A strict-correlation bound on the ground state of four electrons hopping on 12 sites of a face-centred cubic lattice

A finite lattice model has four spin-polarized electrons, at most one per site. With coordinates in units of 1/√2, the sites are A (1,1,0), B (2,2,0), C (1,2,1), D (2,3,1), E (0,2,2), F (1,3,2), G (1,0,3), H (2,1,3), J (1,2,3), K (3,2,3), L (2,3,3), M (1,1,4). The Coulomb pair energy 100/r is rounded to w = 100, 71, 58, 50, 45, 38, 35, 33 at squared distances r² = 1, 2, 3, 4, 5, 7, 8, 9. With n_i counting the particles on site i, the Hamiltonian is Ĥ = T + W, where W is the total repulsion and T hops with amplitude −t = −50 along the bonds AB, AC, BC, BD, CD, CE, CF, DF, EF, EJ, FJ, FL, GH, GM, HJ, HK, HM, JL, JM, KL. E₀ is its lowest eigenvalue.

Bounds are rounded outwards (lower ones down, upper ones up). Gaps come from the printed numbers.

The pair energies are
    B   C   D   E   F  G   H   J   K   L   M
A 100 100  58  58  50 45  45  45  38  38  35
B     100 100  50  58 38  45  45  45  45  33
C         100 100 100 50  58  71  50  58  45
D              58 100 38  50  58  58  71  38
E                 100 58  58 100  45  58  58
F                     45  58 100  58 100  50
G                        100  71  50  45 100
H                            100 100  71 100
J                                 71 100 100
K                                    100  58
L                                         58

Upper bounds. Without hopping, the best configuration (list of occupied sites) is ADKM, with repulsion 58 + 38 + 35 + 58 + 38 + 58 = 285, so E₀ ≤ 285. A trial vector from diagonalizing 495 states gives E₀ ≤ −91.39, with ⟨n⟩ = A 0.37, B 0.41, C 0.24, D 0.15, E 0.33, F 0.34, G 0.38, H 0.25, J 0.21, K 0.58, L 0.36, M 0.39 (rounding makes them total 4.01). Gaps are relative to the 376.39 that hopping gains.

Lower bounds. For any potential u, Ĥ = (T + Σ u_i n_i) + (W − Σ u_i n_i). The first part describes free fermions, and is at least the sum of its lowest filled levels, which are rounded down here. The second is classical, and is at least its minimum over the 495 configurations.
1. Take u = 0. The filled levels sum to −185.96 − 137.23 − 79.25 − 43.04 = −445.48. The classical minimum is 285, at ADKM. So E₀ ≥ −160.48 (gap 18%).
2. Take the mean field of the trial occupations, Σ_{j≠i} w_ij ⟨n_j⟩, rounded and shifted: u = (0, 6, 79, 56, 39, 59, 11, 80, 99, 8, 50, 21). The filled levels sum to −131.98 − 96.66 − 48.37 − 20.40 = −297.41. The classical minimum is 356 − 235 = 121, at ADHJ. So E₀ ≥ −176.41 (gap 23%).
3. Maximize over u, which is Kohn–Sham theory with the strictly correlated functional, and round: u = (0, 13, 69, 44, 35, 53, 27, 60, 66, 23, 41, 35). The filled levels sum to −138.88 − 97.71 − 46.82 − 13.48 = −296.89. The classical minimum is 315 − 137 = 178, at ADGJ (tied with 11 others). So E₀ ≥ −118.89 (gap 7.3%).

Before u is rounded, mixtures of the free ground states and of the classical minima share one density, A 0.38, B 0.38, C 0.24, D 0.15, E 0.31, F 0.33, G 0.34, H 0.29, J 0.25, K 0.57, L 0.38, M 0.37 (uncertified; rounding makes them total 3.99). The determinant of the filled levels is itself a trial state, with energy at most −88.6. The gap of 27.50 has two sources: the trial vector lies 2.43 above step 3's sum of levels and 25.07 above its classical minimum. Eight of the vector's likeliest configurations are
configuration | repulsion W | Σu | W − Σu above its minimum | probability
BFKM | 58 + 45 + 33 + 58 + 50 + 58 = 302 | 124 | 0 | 0.033
BFGK | 58 + 38 + 45 + 45 + 58 + 50 = 294 | 116 | 0 | 0.030
AFKM | 50 + 38 + 35 + 58 + 50 + 58 = 289 | 111 | 0 | 0.029
BEKM | 50 + 45 + 33 + 45 + 58 + 58 = 289 | 106 | 5 | 0.026
AFGK | 50 + 45 + 38 + 45 + 58 + 50 = 286 | 103 | 5 | 0.025
BEGK | 50 + 38 + 45 + 58 + 45 + 50 = 286 | 98 | 10 | 0.024
AEKM | 58 + 38 + 35 + 45 + 58 + 58 = 292 | 93 | 21 | 0.020
BELM | 50 + 45 + 33 + 58 + 58 + 58 = 302 | 124 | 0 | 0.019

Changing the hopping, with u optimized anew and each gap relative to that hopping's gain:
t | E₀ ≥, with u = 0 | E₀ ≥, best u | E₀ ≤ | gap
2 | 267.1 | 277.08 | 280.97 | 97%
5 | 240.4 | 259.42 | 267.39 | 45%
20 | 106.8 | 141.10 | 161.43 | 16%
50 | −160.5 | −118.89 | −91.39 | 7.3%
200 | −1496.9 | −1448.19 | −1417.09 | 1.8%